The ⁴K terms of f⁵ with contact repulsion: a test of Hund's first rule by pair counting

Five spin-½ fermions occupy the 14 states of one l = 3 shell, without spin–orbit coupling. With n_λ the number of pairs of orbital angular momentum λ,
H = 100 n₀ + 27 n₂ + 18 n₄ + 23 n₆,
scaled and rounded from a contact repulsion. Bound E, the lowest of the two ⁴K terms, and compare it with the term that Hund's rules pick.

Bounds are rounded outwards (lower ones down, upper ones up). Gaps and percentages come from the printed numbers.

Hund's term ⁶H occurs once and contains the determinant with m = 3, 2, 1, 0, −1 up. That has n₁ = 9/7, n₃ = 3 and n₅ = 40/7, so E(⁶H) = 0.

Minimizing ⟨H⟩ over mean n_λ ≥ 0, under conditions that every state obeys, bounds E from below. Of the 10 pairs, spin 3/2 makes Y = n₁ + n₃ + n₅ = S(S + 1)/2 + 3·5·3/8 = 15/2 triplets. L = 7 fixes X = 2 n₁ + 6 n₂ + 12 n₃ + 20 n₄ + 30 n₅ + 42 n₆ at 56 + 5·3·12 = 236. So E ≥ 45.0, at n₃ = 13/6, n₄ = 5/2 and n₅ = 16/3. The squares of the charge and spin multipoles of rank k ≤ 6 can't be negative: G_k = 5 + 2 Σ R_k n_λ ≥ 0 and G′_k = 15 + 2 (Σ_(λ odd) − 3 Σ_(λ even)) R_k n_λ ≥ 0, with the 6j symbol R_k = 7(−1)^λ{3 3 λ; 3 3 k}. With v particles unpaired (the seniority), the quasi-spin Casimir gives n₀ = (5 − v)(11 − v)/28. Only v = 5 occurs here, so n₀ = 0.

Each step imposes the violated condition that raises the bound most.
1. G₂ = 5 + (60 n₀ + 45 n₁ + 19 n₂ − 10 n₃ − 30 n₄ − 25 n₅ + 25 n₆)/30 is −8/3 there. Imposing G₂ ≥ 0 gives E ≥ 45.6, at n₁ = 3/2, n₄ = 26/11, n₅ = 6 and n₆ = 3/22.
2. G₃ = 5 − (6 n₀ + 3 n₁ − n₂ − 3 n₃ − n₄ + 3 n₅ − n₆)/3 is −5/3 there. Imposing G₃ ≥ 0 gives E ≥ 46.8, at n₁ = 8/7, n₃ = 5/6, n₄ = 47/22, n₅ = 116/21 and n₆ = 4/11.
Now all 12 hold. The linear program's multipliers give a certificate, in which no term after the first is negative in this sector. Using Σ n_λ = 10,
H = 515/11 + (1799/22) n₀ + (92/11) n₂ + (15/11) G₂ + (15/22) G₃ − (203/11) (Y − 15/2) + (5/44) (X − 236) ≥ 515/11.

The best ⁴K vector in 4 determinants, with n_λ ≈ 0, 0.88, 0.02, 2.33, 1.21, 4.29, 1.27, gives E ≤ 51.6. Its excess of 4.8 over 46.8 comes from the certificate's terms (multiplier times value in the unrounded state), led by (15/11)·1.82 for G₂ (52%), (15/22)·3.00 for G₃ (43%) and (92/11)·0.0194 for n₂ (3%). The other 2% is rounding. The linear program (3 ms) leaves a gap of 9.3% of 51.6, that vector's distance to ⁶H. For O cubic in the fermion operators, O†O + OO† ≥ 0 has no three-body part. These T1 and T2 conditions (80 ms) raise the bound to 49.8 (gap 3.5%).
So 49.8 ≤ E − E(⁶H) ≤ 51.6, with the lower bound from the run with T1 and T2, whose own certificate isn't printed. The ⁴K terms obey Hund's first rule, as the sum rules already show.

Lower and upper bounds on the lowest term of each of these types, measured from ⁶H:
term | how many | linear program | + T1, T2 | at most
⁴P | 2 | 45.0 | 45.0 | 49.3
⁴D | 3 | 45.0 | 45.0 | 50.3
⁴F | 4 | 45.0 | 45.5 | 47.8
⁴G | 4 | 45.0 | 46.3 | 51.2
⁴H | 3 | 45.0 | 47.3 | 51.0
⁴I | 3 | 45.2 | 48.5 | 51.7
⁴K | 2 | 46.8 | 49.8 | 51.6
⁴L | 1 | 48.6 | 51.4 | 56.4
⁴M | 1 | 50.6 | 53.3 | 54.1